Exactly solvable pieces for the spin-1/2 Heisenberg model on a five-coordinated hexagonal net, J = (1, 1/3, 2/3)

Spins 1/2 sit on an infinite five-coordinated hexagonal net. Its 3D cell has six sites (A1 to A6), and A6(0,0,−1) is A6 shifted by (0,0,−1) cells. Each cell's 15 bonds form three symmetry classes:
class 1, J₁ = 1: A1–A2, A1–A6(0,0,−1), A2–A3, A3–A5(0,0,1), A4–A5, A4–A6 (making chains)
class 2, J₂ = 1/3: A1–A5, A2–A4, A3–A6 (making dimers)
class 3, J₃ = 2/3: A1–A3(−1,0,−1), A1–A4(0,1,0), A2–A5(0,1,0), A2–A6(1,1,0), A3–A4(1,1,0), A5–A6(1,0,−1) (making chains)
H = Σ J Sᵢ·Sⱼ counts each bond once, with ħ = 1. Bound the ground-state energy per site, e.

Decimal bounds are rounded outwards (lower ones down, upper ones up). Gaps and percentages come from the printed numbers.

Let cₖ be the mean of ⟨S·S⟩ over class k. The classes have 1, 1/2 and 1 bonds per site, so e = c₁ + (1/6)c₂ + (2/3)c₃. An operator inequality on a small piece, averaged over its symmetry copies, constrains c₁, c₂ and c₃ in any state. Minimizing e under such constraints gives a lower bound. A piece's sites are numbered as listed, and a sum of spins shares its letter with its quantum number.

Single bonds allow −3/4 ≤ c₁, c₂, c₃ ≤ 1/4, so e ≥ −11/8, with the optimum c = (−3/4, −3/4, −3/4).

Stars.
(a) On the three-arm star {A1, A2, A5, A6(0,0,−1)}, K = S₂+S₃+S₄ and T = S₁+K give S₁·K = (1/2)T(T+1) − (1/2)K(K+1) − 3/8, with minimum −5/4 at (K, T) = (3/2, 1) (next −3/4 at (1/2, 0), then 1/4 at (1/2, 1)). Its bonds 1–2, 1–4 (class 1) and 1–3 (class 2) give 2c₁ + c₂ ≥ −5/4, which the last optimum's −9/4 violates.
(b) On the four-arm star {A1, A2, A4(0,1,0), A6(0,0,−1), A3(−1,0,−1)}, K = S₂+S₃+S₄+S₅ and T = S₁+K give S₁·K = (1/2)T(T+1) − (1/2)K(K+1) − 3/8, with minimum −3/2 at (K, T) = (2, 3/2) (next −1 at (1, 1/2), then 0 at (0, 1/2)). Its bonds 1–2, 1–4 (class 1) and 1–3, 1–5 (class 3) give 2c₁ + 2c₃ ≥ −3/2, which the last optimum's −3 violates.
By (a) and (b), e = (1/6)(2c₁ + c₂) + (1/3)(2c₁ + 2c₃) ≥ −5/24 − 1/2 = −17/24, now at c = (−1/2, −1/4, −1/4).

Complete multipartite pieces.
(c) On the square {A1, A4, A2, A5} (opposite corners first), K = S₁+S₂, L = S₃+S₄ and T = K+L give K·L = (1/2)T(T+1) − (1/2)L(L+1) − (1/2)K(K+1), with minimum −2 at (K, L, T) = (1, 1, 0) (next −1 at (1, 1, 1)). Its bonds 1–3, 2–4 (class 1) and 1–4, 2–3 (class 2) give 2c₁ + 2c₂ ≥ −2, which the last optimum's −3/2 satisfies.
They gain nothing, as c = (−1/2, −1/4, −1/4) still satisfies both inequalities kept for these pieces. The other is 2c₁ + 2c₃ ≥ −2, from equal weights on the square {A1, A5(−1,0,0), A6(0,0,−1), A3(−1,0,−1)} (opposite corners first).

Trial states give upper bounds.
Put A2 and A4 down and A1, A3, A5 and A6 up, reversing with each step along the third axis. Then 6 of 6, 0 of 3 and 6 of 6 bonds are antiparallel, so c = (−1/4, 1/4, −1/4) and e ≤ −3/8 = −0.375.
On each antiparallel bond, with i up and j down, now apply exp(−2iθ SˣᵢSʸⱼ), and write s = sin θ, u = cos θ. These gates commute, and a partner of spin S shortens a site's mean spin by u^(2S). Summing 2S over a site's partners gives m = 4. With g = uᵐ⁻¹, a gated bond's ⟨S·S⟩ is multiplied by gᵢgⱼ + s(gᵢ + gⱼ), and any other's by u^(2S) for each partner that its ends don't share:
  c₁ = −(1/4)u⁶ − (1/2)su³
  c₂ = (1/4)u⁸
  c₃ = −(1/4)u⁶ − (1/2)su³
At s = 0.29, c ≈ (−0.3192, 0.1759, −0.3192) and e ≤ −0.5026.
Or isolate the bonds {A1, A2}, {A3, A5(0,0,1)} and {A4, A6}, repeated in every cell. Rotation-averaged ground states make all other bonds vanish. So e ≤ (−3 × 3/4)/6 = −3/8 = −0.375.

Each row keeps the pieces above it, except in the last column. Gaps run from the exact fractions above to the −0.5026 of the gated state, relative to its magnitude.
pieces added | inequalities kept for these pieces (the strongest for each left side) | e ≥ | gap | e ≥ from these and single bonds
single bonds | 6 | −1.3750 | 174% | −1.3750
stars | 13 | −0.7084 | 41% | −0.7084
complete multipartite pieces | 2 | −0.7084 | 41% | −0.9584
The last column also rests on:
  for complete multipartite pieces, e = (1/6)c₁ + (1/12)(2c₁ + 2c₂) + (1/3)(2c₁ + 2c₃) ≥ −1/8 − 1/6 − 2/3 = −23/24
Of the inequalities kept in all rows together, eleven aren't printed above, as no bound in the table needs them.

So −0.7084 ≤ e ≤ −0.5026. The gated state leaves slack 0.7875 in (a) and 0.2232 in (b). Multiplied by 1/6 and 1/3, that is 64% and 36% of the gap of 0.2058. With e ≤ −0.5026, single bonds and the lettered inequalities force c₁ ≤ 0.123.

Varying J₃ alone also uses:
  2c₁ ≥ −1, from equal weights on the two-arm star {A1, A2, A6(0,0,−1)}
  c₂ + 2c₃ ≥ −5/4, from equal weights on the three-arm star {A1, A5, A4(0,1,0), A3(−1,0,−1)}
  c₁ + 2c₃ ≥ −5/4, from equal weights on the three-arm star {A1, A2, A4(0,1,0), A3(−1,0,−1)}
  2c₁ + c₂ + 2c₃ ≥ −7/4, from equal weights on the five-arm star {A1, A2, A5, A4(0,1,0), A6(0,0,−1), A3(−1,0,−1)}
The bound is then a broken line:
J₃ | optimal c | e ≥
0 to 1 | (−1/2, −1/4, −1/4) | −13/24 − (1/4)J₃
1 to 2 | (−1/4, −1/4, −1/2) | −7/24 − (1/2)J₃